A donor with 29 nuclei, in a field

An electron spin 1/2 has H = 300 Sᶻ + Σ A S·I (model values, MHz) with 1 × ³¹P (I = 1/2, A = 40), 4 × ²⁹Si (I = 1/2, A = 15) and 24 × ²⁹Si (I = 1/2, A = 8). Bound the lowest energy E at M = Sᶻ + Σ Iᶻ = −9, 0 and 7.

Bounds are rounded outwards (lower ones down, upper ones up), and the pieces' minima and the coefficients in Hψ/ψ are rounded down. Gains and percentages come from the printed bounds.

A star of bonds has no sign problem, so by Perron–Frobenius each group's total spin K is maximal in the lowest state, K = (1/2, 2, 12). Give each a piece A S·K + βSᶻ − μm, with m = Sᶻ + Kᶻ. These sum to H − μM if Σβ = 300 + 2μ, and then E ≥ μM + the sum of their minima. Their lower Breit–Rabi levels are −A/4 − μm − ½√(A²(K+½)² + 2Aβm + β²), or AK/2 ± β/2 − μm in the stretched states m = ±(K+½). With μ = 0, β = (152, 91, 57) gives E ≥ −88.588 − 62.449 − 79.035 = −230.072 at every M.

Barta's bound is E ≥ min Hψ/ψ for any ψ > 0, with the off-diagonal elements made negative. View a group as 2K qubits with n up, and take ψ = Π zⁿ. To the diagonal energy, flip-flops add −Σ|A|z(2K − n)/2 with the electron up, and −Σ|A|n/(2z) with it down.

M = −9. The basis state Sᶻ = −1/2, Kᶻ = (1/2, 2, −11) gives E ≤ −(300 + 40×1/2 + 15×2 − 8×11)/2 = −131. With μ = −6.3 the minima are:
  A = 40, β = 60, at m = 0: −10 − ½√(40² + 60²) ≥ −46.056
  A = 15, β = 57.4, at m = 1/2: −3.75 + 3.15 − ½√(37.5² + 861 + 57.4²) ≥ −37.890
  A = 8, β = 170, at m = −21/2: −2 − 66.15 − ½√(100² − 28560 + 170²) ≥ −118.993
So E ≥ −46.056 − 37.890 − 118.993 + 56.7 = −146.239. With z = (3.65, 3.65, 0.838), Hψ/ψ is at least:
  electron up, Σn = 5: −185.948 + 93n₁ + 34.875n₂ + 7.352n₃, least at (0, 0, 5): −149.188
  electron down, Σn = 6: −77 − 25.48n₁ − 9.555n₂ − 8.774n₃, least at (1, 4, 1): −149.474
So E ≥ −149.474 by Barta. Diagonalizing 20 states certifies [−137.064, −137.063], with ⟨Kᶻ⟩ ≈ (0.44, 1.12, −10.10).

M = 0. The basis state Sᶻ = −1/2, Kᶻ = (1/2, 2, −2) gives E ≤ −(300 + 40×1/2 + 15×2 − 8×2)/2 = −167. With μ = −3.8 the minima are:
  A = 40, β = 71.4, at m = 0: −10 − ½√(40² + 71.4²) ≥ −50.921
  A = 15, β = 31, at m = 3/2: −3.75 + 5.7 − ½√(37.5² + 1395 + 31²) ≥ −28.719
  A = 8, β = 190, at m = −5/2: −2 − 9.5 − ½√(100² − 7600 + 190²) ≥ −109.608
So E ≥ −50.921 − 28.719 − 109.608 = −189.248. With z = (3.6, 3.6, 3.6), Hψ/ψ is at least:
  electron up, Σn = 14: −448.6 + 92n₁ + 34.5n₂ + 18.4n₃, least at (0, 0, 14): −191
  electron down, Σn = 15: −77 − 25.556n₁ − 9.584n₂ − 5.112n₃, least at (1, 4, 10): −192.012
So E ≥ −192.012 by Barta. Diagonalizing 20 states certifies [−178.183, −178.182], with ⟨Kᶻ⟩ ≈ (0.45, 1.54, −1.53).

M = 7. The basis state Sᶻ = −1/2, Kᶻ = (1/2, 2, 5) gives E ≤ −(300 + 40×1/2 + 15×2 + 8×5)/2 = −195. With μ = −3 the minima are:
  A = 40, β = 86, at m = 0: −10 − ½√(40² + 86²) ≥ −57.424
  A = 15, β = 42, at m = 3/2: −3.75 + 4.5 − ½√(37.5² + 1890 + 42²) ≥ −34.818
  A = 8, β = 166, at m = 9/2: −2 + 13.5 − ½√(100² + 11952 + 166²) ≥ −99.752
So E ≥ −57.424 − 34.818 − 99.752 − 21 = −212.994. With z = (4.7, 5.1, 10), Hψ/ψ is at least:
  electron up, Σn = 21: −1130 + 114n₁ + 45.75n₂ + 44n₃, least at (0, 0, 21): −206
  electron down, Σn = 22: −77 − 24.256n₁ − 8.971n₂ − 4.4n₃, least at (1, 4, 17): −211.94
So E ≥ −211.94 by Barta. Diagonalizing 20 states certifies [−203.3429, −203.3428], with ⟨Kᶻ⟩ ≈ (0.47, 1.79, 5.22).

Each bound's distance from the upper end of E's enclosure, relative to that end's gain below the basis state. The last two bounds optimize a log ψ that is quadratic in the n's:
M | gain | pieces | Barta | quadratic, lower | quadratic, upper
−9 | 6.063 | 151% | 205% | −138.04 (16%) | −137.005 (0.96%)
0 | 11.182 | 99.0% | 124% | −179.44 (11%) | −178.169 (0.12%)
7 | 8.3428 | 116% | 103% | −204.24 (11%) | −203.3358 (0.084%)